Density-matrix bounds for hydroxydiacetylene (C₄H₂O) as the C1–C2 bond stretches, (8e, 8o)

The model geometry is planar Cs, with these bond lengths in Å: C1–C2 1.20; C2–C3 1.36; C3–C4 1.21; C4–O 1.29; C1–H1 1.05; O–H2 1.06. Angles: C2–C1–H1 180°, C1–C2–C3 180°, C2–C3–C4 180°, C3–C4–O 180°, H2–O–C4 110°. From there C1–C2 is set to r = 1, 1.2, 1.4, 1.7, 2, 2.4 and 3 Å, the pieces moving rigidly. At each point H is the Coulomb Hamiltonian of 8 electrons in the 8 natural orbitals of a ¹A′ CASSCF/6-31G solution, with 13 inner orbitals (11 a′, 2 a″) kept full. This finite model is defined by its integrals in double precision, and its lower bounds say nothing about the continuum.

Orbitals at 1.2 Å (Cs labels; main atomic weights):
1 (a′): σ(C2–C3); C3 2p 34%, C2 2p 29%, C2 2s 19%
2 (a′): σ(C1–C2); C1 2p 30%, C2 2s 25%, C2 2p 24%
3 (a″): π(C1–C2); C1 2p 50%, C2 2p 48%
4 (a′): in-plane π(C1–C2); C1 2p 49%, C2 2p 49%
5 (a′): in-plane π*(C1–C2); C1 2p 50%, C2 2p 46%
6 (a″): π*(C1–C2); C1 2p 49%, C2 2p 47%
7 (a′): σ*(C1–C2, C2–C3); C2 2s 50%, C1 2s 26%
8 (a′): σ*(C1–C2, C2–C3); C2 2p 40%, C3 2s 25%, C1 2s 14%

E(r) is H's lowest singlet eigenvalue, in millihartree (mEh) from −227.240 hartree. The correlation energy will mean its depth below the restricted Hartree–Fock solution of H that is reached from Φ, the closed-shell determinant of these orbitals with most weight in that state. How do the lower bounds hold up along this path, and do MP2 or coupled cluster fall below them?

Energy bounds are rounded outwards (lower ones down, upper ones up), and MP2, CCSD and CCSD(T) energies towards E. The bounds' gaps, and the percentages that follow, come from the printed numbers.

⟨H⟩ is linear in the one- and two-electron density matrices (the moments), so its minimum under conditions that every state obeys is a lower bound, here certified in interval arithmetic. The minimizing moments are called the optimum. With annihilators a, occupations n = a†a and their total N, ⟨B†B⟩ ≥ 0 for any linear combination B of monomials aa (D), a†a† (Q) or a†a (G). For aaa (T1) or a†aa (T2), the three-electron terms cancel in ⟨B†B + BB†⟩ ≥ 0. The moments are spin-invariant, and obey the sum rules ⟨X(N − 8)⟩ = ⟨XS_z⟩ = 0 for X = 1 or a†a.

Full CI gives the trial state Ψ (¹A′), which is numerically exact, so the gaps below are the lower bounds' own slack.
r | natural occupations | weight of Φ | correlation energy | E ≤
1 Å | 1.99 1.99 1.96 1.96 0.04 0.04 0.01 0.01 | 0.95 | 97.5 | 26.488
1.2 Å | 1.99 1.98 1.94 1.94 0.06 0.06 0.02 0.01 | 0.93 | 123 | −123.520
1.4 Å | 1.99 1.97 1.90 1.90 0.10 0.10 0.04 0.01 | 0.88 | 155 | −88.647
1.7 Å | 1.99 1.93 1.78 1.77 0.22 0.22 0.08 0.01 | 0.76 | 213 | 43.35
2 Å | 1.99 1.81 1.52 1.51 0.48 0.47 0.20 0.01 | 0.51 | 256 | 151.52
2.4 Å | 1.99 1.53 1.21 1.21 0.79 0.78 0.48 0.01 | 0.23 | 322 | 218.25
3 Å | 1.99 1.20 1.06 1.06 0.94 0.94 0.80 0.01 | 0.10 | 245 | 240.538

Lower bounds, with each gap as a share of the correlation energy:
r | DQ | DQG | DQG+T1 | DQG+T1+T2
1 Å | −392 (429%) | 16.73 (10%) | 23.53 (3.0%) | 26.114 (0.38%)
1.2 Å | −687 (458%) | −136.05 (10%) | −128.19 (3.8%) | −124.301 (0.63%)
1.4 Å | −833 (480%) | −104.82 (10%) | −95.74 (4.6%) | −90.148 (0.97%)
1.7 Å | −1028 (503%) | 21.2 (10%) | 32.25 (5.2%) | 40.15 (1.5%)
2 Å | −1218 (535%) | 127.4 (9.4%) | 140.26 (4.4%) | 147.87 (1.4%)
2.4 Å | −1415 (507%) | 198.35 (6.2%) | 209.53 (2.7%) | 216.06 (0.68%)
3 Å | −1626 (762%) | 224.35 (6.6%) | 233.39 (2.9%) | 238.801 (0.71%)
mean seconds | 0.2 | 0.3 | 0.7 | 5.6

Next is the DQG optimum, uncertified. An eigenvalue is the least value of a condition's mean square over B with coefficients of norm 1 (– if above −10⁻⁵). At 3 Å another singlet is so close that the optimum may resemble a mixture of states.
r | DQG gap | largest difference from Ψ's occupations | T1 eigenvalue | T2 eigenvalue | gap closed by T1
1 Å | 9.758 | 0.0040 | −0.0039 | −0.0055 | 70%
1.2 Å | 12.53 | 0.0072 | −0.0058 | −0.0077 | 63%
1.4 Å | 16.173 | 0.014 | −0.0069 | −0.0093 | 56%
1.7 Å | 22.15 | 0.010 | −0.024 | −0.031 | 50%
2 Å | 24.12 | 0.021 | −0.031 | −0.052 | 53%
2.4 Å | 19.90 | 0.11 | −0.082 | −0.14 | 56%
3 Å | 16.188 | 0.41 | −0.051 | −0.090 | 56%

At 1.2 Å, Ψ has the leading weights |22220000⟩ 0.926, |22111100⟩ 0.018, |22202000⟩ 0.015 (digits are occupations of that point's natural orbitals, in order). The DQG optimum violates T1, for example on orbitals 1 [σ(C2–C3)], 2 [σ(C1–C2)] and 7, 8 [σ*(C1–C2, C2–C3)]. Take B₁ = a₈↑a₇↑a₂↑ and B₂ = a₈↑a₇↑a₁↑ (braces are anticommutators).
rounded mean of | Ψ | DQG
{B₁†, B₁} = n₂↑n₇↑n₈↑ + (1−n₂↑)(1−n₇↑)(1−n₈↑) = 1 − n₂↑ − n₇↑ − n₈↑ + n₂↑n₇↑ + n₂↑n₈↑ + n₇↑n₈↑ | 0.0016 | 0.0013
{B₂†, B₂} = n₁↑n₇↑n₈↑ + (1−n₁↑)(1−n₇↑)(1−n₈↑) | 0.0009 | 0.0006
{B₁†, B₂} = [n₇↑n₈↑ − (1−n₇↑)(1−n₈↑)]a†₂↑a₁↑ = −(1 − n₇↑ − n₈↑)a†₂↑a₁↑ | 0.0008 | 0.0023
In the last column the cross term's size exceeds the Cauchy–Schwarz limit √(0.0013×0.0006) = 0.0009. For B = B₁ − B₂, ⟨B†B + BB†⟩ = 0.0013 + 0.0006 − 2×0.0023 = −0.0027, against 0.0009 in Ψ. Alone, this 2×2 block gives E ≥ −135.81, closing 1.9% of the gap.

That optimum also violates T2, for example on orbitals 1 [σ(C2–C3)], 4 [in-plane π(C1–C2)], 5 [in-plane π*(C1–C2)] and 8 [σ*(C1–C2, C2–C3)]. Take B₁ = a†₁↓a₈↑a₄↑ and B₂ = a†₁↓a₅↑a₁↑.
rounded mean of | Ψ | DQG
{B₁†, B₁} = (1−n₁↓)n₄↑n₈↑ + n₁↓(1−n₄↑)(1−n₈↑) = n₁↓ − n₁↓n₄↑ − n₁↓n₈↑ + n₄↑n₈↑ | 0.0327 | 0.0350
{B₂†, B₂} = n₁↑(1−n₁↓)n₅↑ + (1−n₁↑)n₁↓(1−n₅↑) | 0.0016 | 0.0003
{B₁†, B₂} = [(1−n₁↓) + n₁↓]a†₄↑a†₈↑a₅↑a₁↑ = a†₄↑a†₈↑a₅↑a₁↑ | −0.0052 | −0.0068
In the last column the cross term's size exceeds the Cauchy–Schwarz limit √(0.0350×0.0003) = 0.0032. For B = B₁ + 4B₂, ⟨B†B + BB†⟩ = 0.0350 + 16×0.0003 − 8×0.0068 = −0.0146, against 0.0167 in Ψ. Alone, this 2×2 block gives E ≥ −136.01, closing 0.3% of the gap.

At 2 Å, where the DQG gap is largest in mEh, Ψ has the leading weights |22220000⟩ 0.510, |22202000⟩ 0.101, |22111100⟩ 0.10. The DQG optimum violates T1, for example on orbitals 3 [π(C1–C2)], 6 [π*(C1–C2)] and 7 [σ*(C1–C2)]. Take B₁ = a₇↓a₇↑a₆↑ and B₂ = a₆↑a₃↓a₃↑.
rounded mean of | Ψ | DQG
{B₁†, B₁} = n₆↑n₇↑n₇↓ + (1−n₆↑)(1−n₇↑)(1−n₇↓) = 1 − n₆↑ − n₇↑ − n₇↓ + n₆↑n₇↑ + n₆↑n₇↓ + n₇↑n₇↓ | 0.681 | 0.718
{B₂†, B₂} = n₃↑n₃↓n₆↑ + (1−n₃↑)(1−n₃↓)(1−n₆↑) | 0.004 | 0.001
{B₁†, B₂} = [n₆↑ + (1−n₆↑)]a†₇↑a†₇↓a₃↓a₃↑ = a†₇↑a†₇↓a₃↓a₃↑ | −0.046 | −0.107
In the last column the cross term's size exceeds the Cauchy–Schwarz limit √(0.718×0.001) = 0.027. For B = B₁ + 5B₂, ⟨B†B + BB†⟩ = 0.718 + 25×0.001 − 10×0.107 = −0.327, against 0.321 in Ψ. Alone, this 2×2 block gives E ≥ 127.7, closing 1.2% of the gap.

That optimum also violates T2, for example on orbitals 5 [in-plane π*(C1–C2)], 6 [π*(C1–C2)] and 7 [σ*(C1–C2)]. Take B₁ = a†₆↓a₇↑a₅↑ and B₂ = a†₇↓a₆↑a₅↑.
rounded mean of | Ψ | DQG
{B₁†, B₁} = n₅↑(1−n₆↓)n₇↑ + (1−n₅↑)n₆↓(1−n₇↑) = n₆↓ − n₅↑n₆↓ + n₅↑n₇↑ − n₆↓n₇↑ | 0.110 | 0.134
{B₂†, B₂} = n₅↑n₆↑(1−n₇↓) + (1−n₅↑)(1−n₆↑)n₇↓ | 0.059 | −0.006
{B₁†, B₂} = −[n₅↑ + (1−n₅↑)]a†₇↑a†₇↓a₆↓a₆↑ = −a†₇↑a†₇↓a₆↓a₆↑ | −0.023 | −0.048
The last column's −0.006 for B₂ is already impossible, and the cross term makes it worse. For B = B₁ + 2B₂, ⟨B†B + BB†⟩ = 0.134 − 4×0.006 − 4×0.048 = −0.082, against 0.254 in Ψ. Alone, this 2×2 block gives E ≥ 127.6, closing 0.8% of the gap.

At 3 Å, Ψ has the leading weights |22111100⟩ 0.108, |22220000⟩ 0.102, |21211010⟩ 0.085. The DQG optimum violates T2, for example on orbitals 2 [σ(C1–C2)], 3 [π(C1–C2)], 4 [in-plane π(C1–C2)], 5 [in-plane π*(C1–C2)] and 6 [π*(C1–C2)]. Take B₁ = a†₅↓a₃↑a₂↑ and B₂ = a†₄↓a₆↑a₂↑.
rounded mean of | Ψ | DQG
{B₁†, B₁} = n₂↑n₃↑(1−n₅↓) + (1−n₂↑)(1−n₃↑)n₅↓ = n₅↓ + n₂↑n₃↑ − n₂↑n₅↓ − n₃↑n₅↓ | 0.183 | 0.298
{B₂†, B₂} = n₂↑(1−n₄↓)n₆↑ + (1−n₂↑)n₄↓(1−n₆↑) | 0.159 | 0.038
{B₁†, B₂} = [n₂↑ + (1−n₂↑)]a†₃↑a†₄↓a₆↑a₅↓ = a†₃↑a†₄↓a₆↑a₅↓ | 0.112 | 0.150
In the last column the cross term's size exceeds the Cauchy–Schwarz limit √(0.298×0.038) = 0.106. For B = B₁ − 2B₂, ⟨B†B + BB†⟩ = 0.298 + 4×0.038 − 4×0.150 = −0.150, against 0.371 in Ψ. Alone, this 2×2 block gains next to nothing.

MP2, CCSD (iterated from the CISD amplitudes) and CCSD(T) are floating-point values for the same H, on the restricted Hartree–Fock solution that Φ relaxes to. A value below a lower bound is marked with the first rung that shows it. A – means that the method was not run, the reference being too poor, or did not converge. A ? means that the printed bounds do not decide. Unmarked values lie above E.
r | HOMO–LUMO gap (hartree) | MP2 | CCSD | CCSD(T)
1 Å | 0.98 | 38.2 | 27.07 | 26.95
1.2 Å | 0.75 | −112.2 | −122.16 | −122.35
1.4 Å | 0.59 | −79.8 | −85.9 | −86.1
1.7 Å | 0.45 | 81.9 | 49.8 | 42.83 ?
2 Å | 0.42 | 329.7 | 168.7 | 64.5 < DQG
2.4 Å | 0.29 | 476.1 | 280.8 | 76.1 < DQG
3 Å | 0.18 | 358.1 | – | –
CCSD(T) is below this H's exact energy at 2 Å and 2.4 Å, at 2.4 Å by at least 216.06 − 76.1 = 139.96 mEh (43% of the correlation energy).

One point's lower bound and another's upper bound enclose E(3 Å) − E(1.2 Å), which the trial energies put at 364.058.
conditions | at least | at most | width over that
DQG | 224.35 − (−123.520) = 347.87 | 240.538 − (−136.05) = 376.588 | 7.9%
DQG+T1 | 233.39 − (−123.520) = 356.91 | 240.538 − (−128.19) = 368.728 | 3.2%
DQG+T1+T2 | 238.801 − (−123.520) = 362.321 | 240.538 − (−124.301) = 364.839 | 0.69%
DQG proves that 1.2 Å is the lowest of these points in this orbital space, whereas DQ cannot rule out 1 Å, 1.4 Å, 1.7 Å, 2 Å, 2.4 Å or 3 Å.